Proving Temple's hypothesis for ¹Σ⁺ and ³Σ⁺ in two electrons on charges 1 and 3/4 at R = 2 bohr

Two electrons move in the continuum around fixed point charges: X(1) and X(2) are a distance R apart, where R = 2. In atomic units Ĥ = h₁ + h₂ + 1/r₁₂, with h = −∇²/2 − 1/r_X(1) − (3/4)/r_X(2). Energies omit the Coulomb energy among the centres, (3/4)/2 = 0.375. The point group is C∞v, of whose rotations about the z axis only multiples of 45° are used to sort the states. In each of the sectors ¹Σ⁺ (totally symmetric) and ³Σ⁺, the levels are E₀ ≤ E₁ ≤ …, with each multiplet counted once. How much repulsion must a bound on E₁ keep for Temple's inequality to bound E₀?

Bounds are rounded outwards (lower ones and ρ down, upper ones up). Gaps and widths come from the printed numbers, and the gaps are rounded up.

For a normalized ψ of K symmetrized correlated Gaussians, λ = ⟨Ĥ⟩ is an upper bound and r = (Ĥ − λ)ψ is the residual. If λ < ρ ≤ E₁, then (Ĥ − E₀)(Ĥ − ρ) ≥ 0, which gives Temple's E₀ ≥ λ − ‖r‖²/(ρ − λ). Even with half its kinetic energy, h is certified to stay above −1.42. So with T the electrons' kinetic energy and any s > 0, Ĥ + c ≥ (T + s)/2 for c = 2.84 + s/2. Dividing the product by Ĥ + c discounts the residual's short wavelengths, and gives the weighted bound E₀ ≥ λ − μ(ρ + c)/(ρ − λ) for a certified μ ≥ 2⟨r|(T + s)⁻¹|r⟩. Both norms are rounded up far enough to cover the rounding of λ.

The states of h below −0.077 are counted by the eigenvalues above 1 of its Birman–Schwinger kernel. Expanding that in 1300 Sturmians, with a bound on the rest, shows that eigenvalue number 31 is at most 0.926, so there are only 30: 10×σ + 6×π + 3×δ + φ. Gaussian orbitals |i⟩ approximate those, and 3×π + 3×σ + δ more allow for correlation. Bounds on their residuals prove h ≥ Σ eᵢ|i⟩⟨i| − 0.077(1 − P), where P projects on all 41. These are the main ones used below, with their radius about the centre of charge, their mean inverse distance from each kind of centre (which shows where they sit) and their e:

orbital | √⟨r²⟩ | ⟨1/r_X(1)⟩ | ⟨1/r_X(2)⟩ | e
1σ | 1.62 | 0.95 | 0.68 | −0.9136
2σ | 2.56 | 0.57 | 0.68 | −0.4895
3σ | 4.87 | 0.31 | 0.27 | −0.2891
4σ | 6.8 | 0.22 | 0.24 | −0.1931
5σ | 6.1 | 0.21 | 0.21 | −0.1777
6σ | 9.9 | 0.15 | 0.14 | −0.1404
7σ | 13 | 0.12 | 0.12 | −0.1045
8σ | 12 | 0.12 | 0.12 | −0.0990

Without repulsion a configuration has its bare energy, the sum of its e. A state with an electron outside P is only known to lie above −0.9136 − 0.077 = −0.9906, a ceiling on every bound from these orbitals. Bazley's projection restores part of the repulsion: by Cauchy–Schwarz, 1/r₁₂ is at least the operator that is (Q r₁₂ Q)⁻¹ on a set Q of configurations and 0 elsewhere, so that replacement lowers every level. A bound is set either by an eigenvalue of the matrix inside Q or by something left outside. Q starts from the lowest two configurations. Each later step adds the lowest one outside if that holds the bound down, and otherwise the one that gains most at that step. The first few give a certificate: with their bare energies D on a diagonal and a rounded matrix M ≥ Q r₁₂ Q, completing squares in D + M⁻¹ − x leaves as many negative ones as there are eigenvalues below x. That is done with the exact M⁻¹ and shown rounded, without terms under 0.0005, and rounding M and x can leave it a little below the table's row for the same configurations. The conclusions use each table's last row, and not these short certificates. Each table also shows how far below λ the two bounds on E₀ fall with that ρ, rounded up.

¹Σ⁺ has 13·14/2 (σ⊗σ) + 9·10/2 (π⊗π) + 4·5/2 (δ⊗δ) + 1·2/2 (φ⊗φ) = 147 configurations. With K = 256 (31 s), λ = −1.28635231, ‖r‖² = 0.00443, s = 1, c = 3.34 and μ = 3.37×10⁻⁷.

added to Q | its bare energy | ρ set by | ρ | ρ − λ | Temple gap | weighted gap
nothing |  | 1σ 2σ | −1.404 | −0.11764769 | no bound | no bound
(1σ)² | −0.9136 − 0.9136 = −1.8272 | Q's matrix | −1.342 | −0.05564769 | no bound | no bound
1σ 2σ | −0.9136 − 0.4895 = −1.4031 | 1σ 3σ | −1.203 | 0.08335231 | 0.0532 | 0.00000865
1σ 3σ | −0.9136 − 0.2891 = −1.2027 | 1σ 4σ | −1.107 | 0.17935231 | 0.0247 | 0.00000420
1σ 4σ | −0.9136 − 0.1931 = −1.1067 | 1σ 5σ | −1.092 | 0.19435231 | 0.0228 | 0.00000390
1σ 5σ | −0.9136 − 0.1777 = −1.0913 | 1σ 6σ | −1.054 | 0.23235231 | 0.0191 | 0.00000332
1σ 6σ | −0.9136 − 0.1404 = −1.0540 | 1σ 7σ | −1.019 | 0.26735231 | 0.0166 | 0.00000293
all 147 |  | Q's matrix | −1.000 | 0.28635231 | 0.0155 | 0.00000276

In this order it takes two configurations to lift ρ above λ. For the first three, with x = −0.98:

rows of M | rows of M⁻¹, to four decimals | diagonal of D + M⁻¹ − x
2.07  −0.19  −0.54 | 0.5012  0.0369  0.0565 | −0.3460
−0.19  2.40  0.12 | 0.0369  0.4199  −0.0065 | −0.0032
−0.54  0.12  4.71 | 0.0565  −0.0065  0.2190 | −0.0037

The quadratic form is about −0.346(v₁ − 0.107v₂ − 0.163v₃)² + 0.0055(v₃ − 0.082v₂)² + 0.0007v₂². Outside Q nothing is below 1σ 4σ at −1.1067, so E₁ ≥ −1.1067.

³Σ⁺ has 13·12/2 (σ⊗σ) + 9·8/2 (π⊗π) + 4·3/2 (δ⊗δ) = 120 configurations. With K = 256 (32 s), λ = −1.0705407, ‖r‖² = 0.00547, s = 1, c = 3.34 and μ = 1.30×10⁻⁶.

added to Q | its bare energy | ρ set by | ρ | ρ − λ | Temple gap | weighted gap
nothing |  | 1σ 3σ | −1.203 | −0.1324593 | no bound | no bound
1σ 2σ | −0.9136 − 0.4895 = −1.4031 | 1σ 4σ | −1.107 | −0.0364593 | no bound | no bound
1σ 3σ | −0.9136 − 0.2891 = −1.2027 | 1σ 5σ | −1.092 | −0.0214593 | no bound | no bound
1σ 4σ | −0.9136 − 0.1931 = −1.1067 | Q's matrix | −1.090 | −0.0194593 | no bound | no bound
1σ 5σ | −0.9136 − 0.1777 = −1.0913 | 1σ 6σ | −1.054 | 0.0165407 | 0.331 | 0.0001797
1σ 6σ | −0.9136 − 0.1404 = −1.0540 | 1σ 7σ | −1.019 | 0.0515407 | 0.107 | 0.0000586
1σ 7σ | −0.9136 − 0.1045 = −1.0181 | 1σ 8σ | −1.013 | 0.0575407 | 0.0951 | 0.0000526
all 120 |  | Q's matrix | −0.998 | 0.0725407 | 0.0755 | 0.0000420

In this order it takes four configurations to lift ρ above λ. For the first four, with x = −0.996:

rows of M | rows of M⁻¹, to four decimals | diagonal of D + M⁻¹ − x
3.19  −0.08  −0.62  0.08 | 0.3195  0.0044  0.0298  −0.0036 | −0.0876
−0.08  4.81  0.15  −0.01 | 0.0044  0.2081  −0.0043  0.0002 | 0.0014
−0.62  0.15  6.60  −0.15 | 0.0298  −0.0043  0.1545  0.0035 | 0.0438
0.08  −0.01  −0.15  5.87 | −0.0036  0.0002  0.0035  0.1705 | 0.0752

The quadratic form is about −0.0876(v₁ − 0.050v₂ − 0.340v₃ + 0.041v₄)² + 0.0753(v₄ + 0.031v₃)² + 0.0539(v₃ − 0.052v₂)² + 0.0015v₂². Outside Q nothing is below 1σ 6σ at −1.0540, so E₁ ≥ −1.054.

Below, E₀ is enclosed by λ and the smallest gap. Separate Ritz calculations bound E₁ from above. The width of E₀'s enclosure is given relative to the ionization energy (the ion's ground energy, from a separate trial function, less this level's upper bound: −0.913 + 1.286 = 0.373 for ¹Σ⁺, −0.913 + 1.070 = 0.157 for ³Σ⁺).

sector | leading configurations of E₀ → E₁ (uncertified) | E₀ | width | E₁ | E₁ − E₀
¹Σ⁺ | (1σ)² (87%) → 1σ 4σ (60%) | [−1.28635507, −1.28635231] | 0.00074% | [−1, −0.993] | [0.286, 0.294]
³Σ⁺ | 1σ 2σ (89%) → 1σ 3σ (71%) | [−1.0705827, −1.0705407] | 0.027% | [−0.998, −0.995] | [0.072, 0.076]

The second Ritz value of ψ's Gaussians, −0.985 in ¹Σ⁺, is above E₁ and would be a false ρ. The lowest triplet is ³Σ⁺, as the same methods give ³Π ≥ −0.9920 and at least −0.9906 in every other sector.